Frenkel–Kontorova chain in the potential (1 − cos x) + 0.2(1 − cos 3x)

An infinite classical chain has atoms at real positions xᵢ, measured as phases of the substrate (radians in H), and H = Σ [W(xᵢ₊₁ − xᵢ) + V(xᵢ)], with W(d) = (d − a)²/2 and V(x) = (1 − cos x) + 0.2(1 − cos 3x). Bound the least energy per site, E₀, over all configurations and mean spacings, for a = 30°, 60°, 80°, 115°, 140° and 170°.

Bounds are rounded outwards (lower ones down, upper ones up). Gaps come from the printed bounds.

Give the link from x to y the energy W(y − x) + (V(x) + V(y))/2 + u(y) − u(x). For any bounded u the last two terms telescope, so the cheapest link bounds E₀ from below. The symmetry (x, y) → (−y, −x) allows an odd u, so take u = Σ bₘ sin mx, with m = 1 to n. A linear program chooses the bₘ, and interval arithmetic on a refined grid, with a bound on the curvature between its points, proves each minimum. By periodicity only |y − x − a| ≤ π matters.

For a = 30°, the trial state, from a search of periodic ones, has every x = 0°. It gives E₀ ≤ 0.13708, while states with mean steps of 51.4° and 60° lie 545% and 637% higher (such comparisons use unrounded energies, and omit rivals with periods over 7 sites, which can lie closer or slightly lower). With u = 0 a cheapest link runs from about −9° to 9°, and changes sin x by 0.31, which a chain cannot do on average. Percentages are relative to the upper bound.

n | bₘ | lower bound | gap
0 | – | 0.0560 | 59%
1 | 0.53 | 0.13706 | 0.015%

For a = 60°, the trial state has every x = 0°. It gives E₀ ≤ 0.54832, while states with mean steps of 51.4° and 60° lie 51% and 59% higher. With u = 0 a cheapest link runs from about −18° to 18°, and changes sin x by 0.62.

n | bₘ | lower bound | gap
0 | – | 0.218 | 60%
1 | 0.866 | 0.53860 | 1.8%
2 | 0.92, 0.06 | 0.54829 | 0.0055%

For a = 80°, the trial state takes x = 5°, 29.1°, 115.2°, 244.8°, 330.9°, 355° and repeats 360° further on, a mean step of 60°. It gives E₀ ≤ 0.93387, while states with mean steps of 72° and 51.4° lie 0.016% and 0.48% higher. With u = 0 a cheapest link runs from about −25° to 25°, and changes sin x by 0.85.

n | bₘ | lower bound | gap
0 | – | 0.378 | 60%
1 | 0.56 | 0.763 | 18%
2 | 0.619, 0.138 | 0.8984 | 3.8%
3 | 0.6025, 0.1178, 0.0228 | 0.9015 | 3.5%
5 | not listed | 0.93020 | 0.39%
8 | not listed | 0.93250 | 0.15%

For a = 115°, the trial state takes x = 108.4°, 251.6°, 360° and repeats 360° further on, a mean step of 120°. It gives E₀ ≤ 0.94575, while states with mean steps of 102.9° and 90° lie 5.9% and 11% higher. With u = 0 a cheapest link runs from about −94° to 9°, and changes sin x by 1.2. A step is skipped if the linear program's unrounded optimum gains under 0.1% on the step before.

n | bₘ | lower bound | gap
0 | – | 0.653 | 31%
1 | 0.2785 | 0.94044 | 0.56%
2 | – | gains under 0.1% | –
3 | 0.2516, 0.0009, −0.0441 | 0.94569 | 0.0063%

For a = 140°, the trial state takes x = 108.4°, 251.6°, 360° and repeats 360° further on, a mean step of 120°. It gives E₀ ≤ 1.00286, while states with mean steps of 144° and 154.3° lie 6.7% and 11% higher. With u = 0 a cheapest link runs from about −109° to 13°, and changes sin x by 1.2.

n | bₘ | lower bound | gap
0 | – | 0.763 | 24%
1 | 0.186 | 0.9648 | 3.8%
2 | 0.176, −0.022 | 0.9666 | 3.6%
3 | 0.2204, −0.0283, 0.0883 | 1.00028 | 0.26%
5 | not listed | 1.00285 | 0.0010%

For a = 170°, the trial state takes x = 25°, 233.6° and repeats 360° further on, a mean step of 180°. It gives E₀ ≤ 1.06305, while states with mean steps of 154.3° and 144° lie 4.9% and 10% higher. With u = 0 a cheapest link runs from about −122° to 22°, and changes sin x by 1.2.

n | bₘ | lower bound | gap
0 | – | 0.9641 | 9.3%
1 | 0.07 | 1.0456 | 1.6%
2 | 0.0627, −0.0587 | 1.0521 | 1.0%
3 | 0.069, −0.071, −0.008 | 1.05419 | 0.83%
5 | not listed | 1.06285 | 0.019%

The lower bounds took 6 s.